The bottom of a frustrated band on an infinite decorated chain of three sites per cell

The operator cᵢ† puts a particle on site i. H is the sum of h over all shifts of the site numbers by multiples of 3. Enclose the lowest one-particle energy E₀ for
  (a) h = (−c₁†c₂ + c₁†c₃ + c₁†c₄ − c₁†c₅ − c₂†c₅ − 2c₂†c₆ + h.c.) + 2c₁†c₁ + 2c₃†c₃
  (b) h = (c₁†c₂ − c₁†c₃ + c₁†c₄ + 2c₁†c₅ + 2c₂†c₅ + 2c₂†c₆ + h.c.) + c₁†c₁
  (c) h = (c₁†c₂ + c₁†c₃ − 2c₁†c₄ + c₁†c₅ − 2c₂†c₅ + c₂†c₆ + h.c.) − c₁†c₁ − c₃†c₃
  (d) h = (2c₁†c₂ − 2c₁†c₃ − c₁†c₄ − 2c₁†c₅ − 2c₂†c₅ − c₂†c₆ + h.c.)

Bounds are rounded outwards (lower ones down, upper ones up). Percentages come from the rounded numbers as printed.

(a) For amplitudes that gain a phase z = exp(ik) per cell, H becomes
  [2 + z + z⁻¹, −1 − z, 1]
  [−1 − z⁻¹, −z − z⁻¹, −2z]
  [1, −2z⁻¹, 2]
Making every hopping negative can only lower E₀, as replacing ψ by |ψ| shows. The least ratio Hψ/ψ of any positive ψ is then a lower bound (Barta). With all hoppings negative and z = 1, (6, 9, 4) goes to (−22, −38, −16), so E₀ ≥ −38/9 ≥ −4.23.

With the true signs, and x = cos k in [−1, 1], the leading minors of H + 3.2 are
  2x + 5.2 ≥ 3.2, least at x = −1
  −4x² − 6x + 14.64 ≥ 4.64, least at x = 1
  −12.8x² − 33.2x + 48.128 ≥ 2.128, least at x = 1
The last is never negative and the others are positive, so by Sylvester's criterion E₀ ≥ −3.2. But det(H + 3.1) = −12.4x² − 32.6x + 42.931 is −2.069 at x = 1, so a level lies below −3.1.

Hence −3.2 ≤ E₀ ≤ −3.1, a gap of 2.3% of the upper bound's depth below the spectrum's mean (at 4/3). Numerically (uncertified) E₀ ≈ −3.1501, so the upper bound has 50% of the slack.

(b) Now H(z) is
  [1 + z + z⁻¹, 1 + 2z, −1]
  [1 + 2z⁻¹, 2z + 2z⁻¹, 2z]
  [−1, 2z⁻¹, 0]
With all hoppings negative and z = 1, (3, 5, 2) goes to (−20, −33, −13), so E₀ ≥ −20/3 ≥ −6.67.

With the true signs, the leading minors of H + 5.3 are
  2x + 6.3 ≥ 4.3, least at x = −1
  8x² + 31.8x + 28.39 ≥ 4.59, least at x = −1
  26.4x² + 152.54x + 127.967 ≥ 1.827, least at x = −1
So E₀ ≥ −5.3. But det(H + 5.2) = 25.6x² + 146.24x + 119.648 is −0.992 at x = −1, so a level lies below −5.2.

Hence −5.3 ≤ E₀ ≤ −5.2, a gap of 1.8% of the upper bound's depth below the spectrum's mean (at 1/3). Numerically E₀ ≈ −5.2361, so the lower bound has 64% of the slack.

(c) Now H(z) is
  [−1 − 2z − 2z⁻¹, 1 + z, 1]
  [1 + z⁻¹, −2z − 2z⁻¹, z]
  [1, z⁻¹, −1]
With all hoppings negative and z = 1, (5, 4, 2) goes to (−35, −28, −11), so E₀ ≥ −7.

With the true signs, the leading minors of H + 6.6 are
  −4x + 5.6 ≥ 1.6, least at x = 1
  16x² − 50.8x + 34.96 ≥ 0.16, least at x = 1
  93.6x² − 274.48x + 181.576 ≥ 0.696, least at x = 1
So E₀ ≥ −6.6. But det(H + 6.5) = 92x² − 265x + 171.625 is −1.375 at x = 1, so a level lies below −6.5.

Hence −6.6 ≤ E₀ ≤ −6.5, a gap of 1.7% of the upper bound's depth below the spectrum's mean (at −2/3). Numerically E₀ ≈ −6.5674, so the upper bound has 67% of the slack.

(d) Now H(z) is
  [−z − z⁻¹, 2 − 2z, −2]
  [2 − 2z⁻¹, −2z − 2z⁻¹, −z]
  [−2, −z⁻¹, 0]
With all hoppings negative and z = 1, (6, 7, 3) goes to (−46, −55, −19), so E₀ ≥ −55/7 ≥ −7.86.

With the true signs, the leading minors of H + 4.4 are
  −2x + 4.4 ≥ 2.4, least at x = 1
  8x² − 18.4x + 11.36 ≥ 0.96, least at x = 1
  19.2x² − 54.96x + 35.984 ≥ 0.224, least at x = 1
So E₀ ≥ −4.4. But det(H + 4.3) = 18.4x² − 50.54x + 31.607 is −0.533 at x = 1, so a level lies below −4.3.

Hence −4.4 ≤ E₀ ≤ −4.3, a gap of 2.3% of the upper bound's depth below the spectrum's mean (at 0). Numerically E₀ ≈ −4.3723, so the upper bound has 72% of the slack.